Closed-form bounds for a C₂₂H₁₆ hydrocarbon with four hexagons in the Hubbard model

The molecule is C₂₂H₁₆, with the SMILES C=C1C=CC=CC1=CC1=C2C=CC=CC2=CC2=CC=CC=C12. Its 22 carbons, numbered in that order, have one π orbital each, and the 25 bonds are 1–2–…–22, 2–7, 9–22, 10–15 and 17–22. The Hamiltonian is H = −t Σ hᵢⱼ + U Σ nᵢ↑nᵢ↓, where hᵢⱼ = Σσ (c†ᵢσ cⱼσ + h.c.) hops along a bond. Here t = 1 and U = 1, so energies are in units of t.

We bracket E₀, the lowest energy of this finite lattice model with 22 π electrons, from the bond graph and its spectrum. Working figures are rounded, while bounds come from interval arithmetic.

Bounds are rounded outwards (lower ones down, upper ones up), and working figures to the nearest. Gaps and percentages come from the printed bounds, and a percentage after “at least” is rounded down.

The graph is bipartite, with the 11 atoms 1, 3, 5, 7, 9, 11, 13, 15, 17, 19 and 21 on one sublattice and 11 on the other, so by Lieb's theorem the ground state has spin 0. Its adjacency matrix A has no zero eigenvalues, and the eigenvalues are ±x, where y = x² solves y¹¹ − 25y¹⁰ + 265y⁹ − … − 16 = 0. So x = 2.4865, 2.1990, 2, 1.6180, 1.4142, 1.2691, 1.1576, 1 (twice), 0.6180 and 0.1761. Dropping the repulsion gives E₀ ≥ −2Σx ≥ −29.878.

At half filling the repulsion equals 0.5Σ(nᵢ − 1)². Shared equally among each atom's bonds, it leaves 25 dimers, whose lowest states are singlets at w/2 − √(w²/4 + 4), with w the mean of 1/degree over the two ends.

degrees | bonds | w | energy ≥
1 and 3 | 1 | 2/3 | −1.6943
2 and 2 | 9 | 1/2 | −1.7656
2 and 3 | 10 | 5/12 | −1.8025
3 and 3 | 5 | 1/3 | −1.8403

These add up to −44.8112, worse than dropping the repulsion. Give each atom all of its repulsion and half of each hop. Its d neighbours act as one orbital with hopping √d/2, so that star's lowest energy is 0.25 − √(0.0625 + d). With one of degree 1, 14 of degree 2 and seven of degree 3, E₀ ≥ −0.7808 − 14×1.1862 − 7×1.5000 = −27.8876.

Langer and Mattis's bound splits H − 5.5 by spin, into two copies of Tσ + 0.25Σsᵢ(nᵢσ − ½), where Tσ is one spin's hopping and sᵢ = 2nᵢ,−σ − 1 = ±1 is conserved. With s the diagonal matrix of those signs, each is at least −½tr√(A² + 0.0625 − 0.25(As + sA)). Changing sign on one sublattice reverses only the last term, so by concavity it can be dropped:
E₀ ≥ 5.5 − tr√(A² + 0.0625) ≈ 5.5 − 2(2.4990 + 2.2132 + 2.0156 + 1.6372 + 1.4361 + 1.2935 + 1.1843 + 2×1.0308 + 0.6667 + 0.3058) = −25.1260, and the certified bound is E₀ ≥ −25.126.

From above, the free determinant has double occupancy 1/4 on each atom, so E₀ ≤ 5.5 − 2Σx ≤ −24.377.

The free determinant Φ can also be mixed with Σ(nᵢ↑ − ½)(nᵢ↓ − ½)Φ. Φ's bond orders pᵢⱼ = (sign A)ᵢⱼ are 0.743 (1–2), 0.486 (2–3), 0.419 (2–7), 0.761 (3–4), 0.559 (4–5), 0.743 (5–6), 0.531 (6–7), 0.638 (7–8), 0.553 (8–9), 0.507 (9–10), 0.574 (10–11), 0.501 (10–15), 0.714 (11–12), 0.600 (12–13), 0.728 (13–14), 0.541 (14–15) and 0.588 (15–16) up to symmetry. Before rounding, they have Σp⁴ = 3.822 over all pairs and Σp³ = 5.748 over bonds. By Wick's theorem the new state has norm² v = (22 + 2×3.822)/16 = 1.853, and lies (29.877 + 2×5.748)/(4v) = 5.582 above Φ. This two-state mixture has about −24.377 + 2.791 − √(2.791² + v), and gives E₀ ≤ −24.691.

With the two-state mixture, −25.126 ≤ E₀ ≤ −24.691, a gap of 1.8% of that state's binding energy from separate atoms. A matrix-product state of bond dimension 200 reaches −24.734, so at least 9% of that gap is on the upper side. Redoing the closed-form constructions at other U gives:

U | E₀ ≥ | ≤ free determinant | ≤ two-state mixture | gap to the best of these
0.25 | −28.555 | −28.502 | −28.522 | 0.12%
0.5 | −27.331 | −27.127 | −27.208 | 0.45%
2 | −21.466 | −18.877 | −19.984 | 7.4%
3 | −18.573 | −13.377 | −15.532 | 20%
4 | −16.262 | −7.877 | −11.204 | 45%